Local-energy lower bounds in the singlet M = 0⁺ sector of charges −1, −1, +5 with masses 1, 1, 3 in a plane

Particles 1, 2 and 3 have charges −1, −1, +5 and masses 1, 1, 3, and move in a continuous plane, with 1/r potentials. The first two are identical, with spin ½. With ħ = 1,
H = p₁²/2 + p₂²/2 + p₃²/6 − 5/r₁ − 5/r₂ + 1/r₁₂,
where r₁ and r₂ are measured from particle 3 and p₃ = −p₁ − p₂.
The singlet M = 0⁺ sector has angular momentum 0, even parity under reflection and symmetry in the positions of 1 and 2. Its continuum starts at E∞ = −37.5, the 1s energy of the pair (1, 3), whose reduced mass is 0.75. Bound the bottom E₁ of its spectrum from below without knowing any higher level, with gaps relative to the binding energy B = E∞ − E₁.

Bounds and the final range are rounded outwards (lower ends down, upper ends up). Gaps come from the printed numbers.

Barta's inequality. Take φ = exp(−S), which needn't be normalizable. Writing ψ = φf gives ⟨H⟩ = ∫ |φ|² Σᵢ|∇ᵢf|²/(2mᵢ) + ⟨Hφ/φ⟩, so E₁ is at least the infimum of the local energy Hφ/φ = V + Σᵢ(ΔᵢS − |∇ᵢS|²)/(2mᵢ). The poles of the potential V cancel if S's slope in each distance is exactly that pair's reduced mass times its attraction, divided by ½ (in a plane), here 0.75 × 5/0.5 and −0.5 × 1/0.5. That gives S₀ = 7.5r₁ + 7.5r₂ − r₁₂ and, with θᵢ the angle at particle i,
Hφ/φ = −76 + 7.5 cos θ₁ + 7.5 cos θ₂ − 18.75 cos θ₃.
This is least on a straight line, since a stationary triangle would need all three cosines' coefficients to share a strict sign. With particle 1, 2 or 3 in the middle it is −94.75, −94.75 or −42.25, so E₁ ≥ −94.75. Dropping the repulsion and p₃² gives −100, which is worse. From above, 154 Hylleraas terms give E₁ ≤ −66.973, which sets the scale B ≈ 29.47.

Cubic corrections. Take S = S₀ + P/(ℓ² + r₁² + r₂²) with ℓ = 0.3, where the cubic P leaves those slopes unchanged wherever two particles meet. Hφ/φ is concave in P, so the best P solves a convex problem. Its terms were dropped one at a time, always the one least missed on a sample of triangles. The table admits them in the reverse order, and gives the best bound so far:
term added | E₁ ≥ | gap/B
r₁₂² | −94.75 | 0.94
(r₁³ + r₂³) | −80.6 | 0.46
(r₁ + r₂)(r₁r₂ − r₁₂²) | −78.6 | 0.39
[r₁r₂(r₁ + r₂ − r₁₂) + r₁₂(r₁² + r₂²)/2] | −78.4 | 0.39
r₁₂³ | −76.69 | 0.33
(r₁² + r₂²) | −76.52 | 0.32
With all the terms, ℓ = 0.05 gives −82.1, ℓ = 0.1 gives −79.3 and ℓ = 0.8 gives −79.

Certificates. Clearing denominators turns Hφ/φ − E into a polynomial of degree 11, and its Bernstein coefficients are checked to be nonnegative on boxes of size and shape that cover all triangles, however large. With P's coefficients rounded, which can cost a little,
P = 0.57r₁₂² − 2.1(r₁³ + r₂³) proves E₁ ≥ −80.8;
P = 0.5r₁₂² − 2.1(r₁³ + r₂³) − 0.74r₁₂³ − 1.1(r₁ + r₂)(r₁r₂ − r₁₂²) + 1.6[r₁r₂(r₁ + r₂ − r₁₂) + r₁₂(r₁² + r₂²)/2] proves E₁ ≥ −76.93. On a few triangles, the local energy of S₀ compares as follows with that for the last P, whose three parts use the unrounded slopes:
r₁, r₂, r₁₂ | Hφ/φ for S₀ | S's three slopes | V | terms linear in S | quadratic term | Hφ/φ
0.1, 0.5, 0.4 | −94.8 | 7.69, 4.88, 1.00 | −57.5 | 61.5 | −66.0 | −62.0
0.1, 0.5, 0.6 | −42.3 | 7.72, 4.69, 1.06 | −58.3 | 58.1 | −56.6 | −56.8
0.2, 1, 1 | −69.8 | 7.86, 4.86, 0.710 | −29.0 | 30.1 | −62.7 | −61.6
0.3, 0.4, 0.5 | −65.5 | 6.58, 5.51, 1.13 | −27.167 | 19.147 | −59.795 | −67.815
0.4, 0.5, 0.1 | −94.8 | 7.06, 6.13, −0.432 | −12.5 | 16.8 | −73.3 | −69.0
0.6, 0.8, 1 | −65.5 | 6.73, 5.52, 0.736 | −13.6 | 8.9 | −57.3 | −62.0

What holds the cubic bound down at ℓ = 0.3. The dual optimum (uncertified) is a distribution over the triangles where Hφ/φ is least, here with r₁ ≤ r₂. Each row merges nearby triangles and shows the heaviest:
weight | r₁, r₂, r₁₂
40% | 0.171, 0.171, 0.292
30% | ≈ 0, 0.131, 0.131 (flat)
16% | infinitely large, as 0.31 : 1.00 : 0.69 (flat)
14% | 0.0792, 0.0792, ≈ 0 (flat)
< 1% | all others

Higher degrees. Take S = S₀ + P/(ℓ² + r₁² + r₂²)ⁿ, with P of degree 2n + 1 and ℓ from a coarse scan:
n | coefficients | ℓ | E₁ ≥ | gap/B | seconds
1 | 6 | 0.3 | −76.52 | 0.32 | 0.3
2 | 23 | 0.2 | −68.86 | 0.064 | 1
3 | 55 | 0.1 | −67.485 | 0.017 | 6
4 | 106 | 0.07 | −67.151 | 0.0060 | 50
So −67.151 ≤ E₁ ≤ −66.973. The binding energy lies between 29.473 and 29.651.